Order of two Bloch levels at Z in a tetragonal lattice with space group P4/n

A particle in the infinite continuum has H = −∇² + V, with

V = −0.3 C₁ + 0.2 C₂ − 0.1 C₃
C₁ = cos z
C₂ = sin x sin z + sin y sin z
C₃ = sin(2x + y) sin z + sin(x − 2y) sin z

The coordinates are the phases bᵢ·r of the cell's reciprocal basis, so ∇² = ∂x² + ∂y² + 0.75∂z², with energies in units of ħ²b₁²/2m. Reciprocal vectors G = (h, j, l) have integer entries, and |G|² = h² + j² + 0.75l².

At Bloch vector k = (0, 0, 1/2), sector A is even under (x, y, z) → (−x, −y, −z) and (−y + π, x, z). Sector B is odd under (−x, −y, −z) and (−y, x + π, −z). Bound their lowest levels, E_A and E_B, and Δ = E_B − E_A.

Bounds are rounded outwards (lower ones down, upper ones up). Percentages, and bounds on Δ for this V, come from the printed numbers.

Term by term V ≥ −(0.3×1 + 0.2×2 + 0.1×2) = −0.9, and subdividing the cell proves V ≥ v = −0.671.

Sector A has symmetrized waves of kinetic energy 0.1875, 1.1875, 1.6875, …, of which nine are needed.

function | kinetic energy t | mean square
f₁ = cos(z/2) | 0.1875 | 1/2
f₂ = sin x sin(z/2) + sin y sin(z/2) | 1.1875 | 1/2
f₃ = cos(3z/2) | 1.6875 | 1/2
f₄ = sin x sin(3z/2) + sin y sin(3z/2) | 2.6875 | 1/2
f₅ = cos(5z/2) | 4.6875 | 1/2
f₆ = sin(2x + y) sin(z/2) + sin(x − 2y) sin(z/2) | 5.1875 | 1/2
f₇ = sin x sin(5z/2) + sin y sin(5z/2) | 5.6875 | 1/2
f₈ = sin(2x + y) sin(3z/2) + sin(x − 2y) sin(3z/2) | 6.6875 | 1/2
f₉ = sin(2x + y) sin(5z/2) + sin(x − 2y) sin(5z/2) | 9.6875 | 1/2

C₁f₁ = (1/2) f₁ + (1/2) f₃
C₂f₁ = (1/2) f₂ + (1/2) f₄
C₃f₁ = (1/2) f₆ + (1/2) f₈
Vf₁ = −0.15 f₁ + 0.1 f₂ − 0.15 f₃ + 0.1 f₄ − 0.05 f₆ − 0.05 f₈
C₁f₃ = (1/2) f₁ + (1/2) f₅
C₂f₃ = −(1/2) f₂ + (1/2) f₇
C₃f₃ = −(1/2) f₆ + (1/2) f₉
Vf₃ = −0.15 f₁ − 0.1 f₂ − 0.15 f₅ + 0.05 f₆ + 0.1 f₇ − 0.05 f₉

So f₁ has energy θ = 0.1875 − 0.15 = 0.0375, and squared couplings (after normalization) w₂ = 0.1² = 0.01, w₃ = 0.15² = 0.0225, w₄ = 0.1² = 0.01, w₆ = 0.05² = 0.0025 and w₈ = 0.05² = 0.0025. Orthogonal to f₁ and f₃, H ≥ t + v ≥ 1.1875 − 0.671 = 0.5165. So E = 0.0019 is a lower bound if the Schur complement of H − E on f₁ and f₃ is nonnegative. Each other function lowers that by at most the product of its couplings over t + v − E, which leaves 1/2 × [[a, b], [b, c]], with
a = 0.0356 − 0.01/0.5146 − 0.01/2.0146 − 0.0025/4.5146 − 0.0025/6.0146 ≥ 0.01023
c = 1.6856 − 0.01/0.5146 − 0.0225/4.0146 − 0.0025/4.5146 − 0.01/5.0146 − 0.0025/9.0146 ≥ 1.65773
|b| = |−0.15 + 0.01/0.5146 + 0.0025/4.5146| ≤ 0.13002
As a > 0 and ac ≥ b², E_A ≥ 0.0019. From above, f₁ + u f₃ has energy (0.0375 − 0.3 u + 1.6875 u²)/(1 + u²), and u = 0.09 gives E_A ≤ 0.0240.

Sector B starts at t = 0.1875, 1.1875, 1.6875, …, of which nine are needed.

function | t | mean square
g₁ = sin(z/2) | 0.1875 | 1/2
g₂ = sin x cos(z/2) + sin y cos(z/2) | 1.1875 | 1/2
g₃ = sin(3z/2) | 1.6875 | 1/2
g₄ = sin x cos(3z/2) + sin y cos(3z/2) | 2.6875 | 1/2
g₅ = sin(5z/2) | 4.6875 | 1/2
g₆ = sin(2x + y) cos(z/2) + sin(x − 2y) cos(z/2) | 5.1875 | 1/2
g₇ = sin x cos(5z/2) + sin y cos(5z/2) | 5.6875 | 1/2
g₈ = sin(2x + y) cos(3z/2) + sin(x − 2y) cos(3z/2) | 6.6875 | 1/2
g₉ = sin(2x + y) cos(5z/2) + sin(x − 2y) cos(5z/2) | 9.6875 | 1/2

C₁g₁ = −(1/2) g₁ + (1/2) g₃
C₂g₁ = (1/2) g₂ − (1/2) g₄
C₃g₁ = (1/2) g₆ − (1/2) g₈
Vg₁ = 0.15 g₁ + 0.1 g₂ − 0.15 g₃ − 0.1 g₄ − 0.05 g₆ + 0.05 g₈
C₁g₃ = (1/2) g₁ + (1/2) g₅
C₂g₃ = (1/2) g₂ − (1/2) g₇
C₃g₃ = (1/2) g₆ − (1/2) g₉
Vg₃ = −0.15 g₁ + 0.1 g₂ − 0.15 g₅ − 0.05 g₆ − 0.1 g₇ + 0.05 g₉

Here θ = 0.1875 + 0.15 = 0.3375, and w₂ = 0.1² = 0.01, w₃ = 0.15² = 0.0225, w₄ = 0.1² = 0.01, w₆ = 0.05² = 0.0025 and w₈ = 0.05² = 0.0025. Keeping g₁ and g₃, with E = 0.2646 below 1.1875 − 0.671:
a = 0.0729 − 0.01/0.2519 − 0.01/1.7519 − 0.0025/4.2519 − 0.0025/5.7519 ≥ 0.02647
c = 1.4229 − 0.01/0.2519 − 0.0225/3.7519 − 0.0025/4.2519 − 0.01/4.7519 − 0.0025/8.7519 ≥ 1.37422
|b| = |−0.15 − 0.01/0.2519 − 0.0025/4.2519| ≤ 0.19029
As a > 0 and ac ≥ b², E_B ≥ 0.2646. From above, g₁ + u g₃ has energy (0.3375 − 0.3 u + 1.6875 u²)/(1 + u²), and u = 0.11 gives E_B ≤ 0.3211.

So far 0.2406 ≤ Δ ≤ 0.3192, which already puts A lower. Now let P project on a sector's n functions of least kinetic energy, listed above or not. Ritz's upper bound ignores the rest. Schur's lower bound keeps the couplings to them, but lowers V to −0.671 among them. Aronszajn's lowers W = V + 0.671 ≥ 0 to WP(PWP)⁻¹PW, and also bounds the second level, which Temple's inequality needs.

sector | n | Ritz (upper) | Schur | Aronszajn | Temple | (upper − best lower)/splitting | time
A | 1 | 0.038 | −0.010 | −0.006 | −0.056 | 15% | 5 ms
A | 3 | 0.0178 | 0.0106 | 0.0108 | 0.0037 | 2.4% | 5 ms
A | 7 | 0.01306 | 0.01208 | 0.01209 | 0.00905 | 0.34% | 5 ms
A | 16 | 0.0121953 | 0.0121875 | 0.0121875 | 0.0121388 | 0.0027% | 7 ms
A | 36 | 0.01218821 | 0.01218802 | 0.01218802 | 0.01218607 | 6.6×10⁻⁵% | 9 ms
B | 1 | 0.338 | 0.261 | 0.267 | 0.123 | 25% | 5 ms
B | 3 | 0.3044 | 0.2992 | 0.2992 | 0.2857 | 1.8% | 5 ms
B | 7 | 0.3015 | 0.3001 | 0.3001 | 0.2924 | 0.49% | 6 ms
B | 16 | 0.300314 | 0.300298 | 0.300298 | 0.300120 | 0.0056% | 7 ms
B | 36 | 0.30029953 | 0.30029937 | 0.30029937 | 0.30029651 | 5.6×10⁻⁵% | 10 ms

Hence 0.28811116 ≤ Δ ≤ 0.28811151, and A is lower. Among all the levels at this k (uncertified), E_A is band 1 and E_B is band 2.

First-order perturbation theory gives Δ = 0.3. Second order gives 0.0375 − 0.01/1 − 0.0225/1.5 − 0.01/2.5 − 0.0025/5 − 0.0025/6.5 ≈ 0.0076 for A, which is provably too low, by about 1.6% of |Δ|. For B it gives 0.3375 − 0.01/1 − 0.0225/1.5 − 0.01/2.5 − 0.0025/5 − 0.0025/6.5 ≈ 0.3076, which is provably too high, by about 2.5% of |Δ|.

By Hellmann–Feynman, ⟨C⟩ is a level's slope in that term's amplitude. The means in the converged states are uncertified, and the last column is proved.

term | mean in f₁ | in state A | in g₁ | in state B | Δ without the term
C₁ | 1/2 | 0.58 | −1/2 | −0.36 | [−0.000001, 0.000001]
C₂ | 0 | −0.11 | 0 | −0.20 | [0.296, 0.297]
C₃ | 0 | 0.02 | 0 | 0.02 | [0.288, 0.289]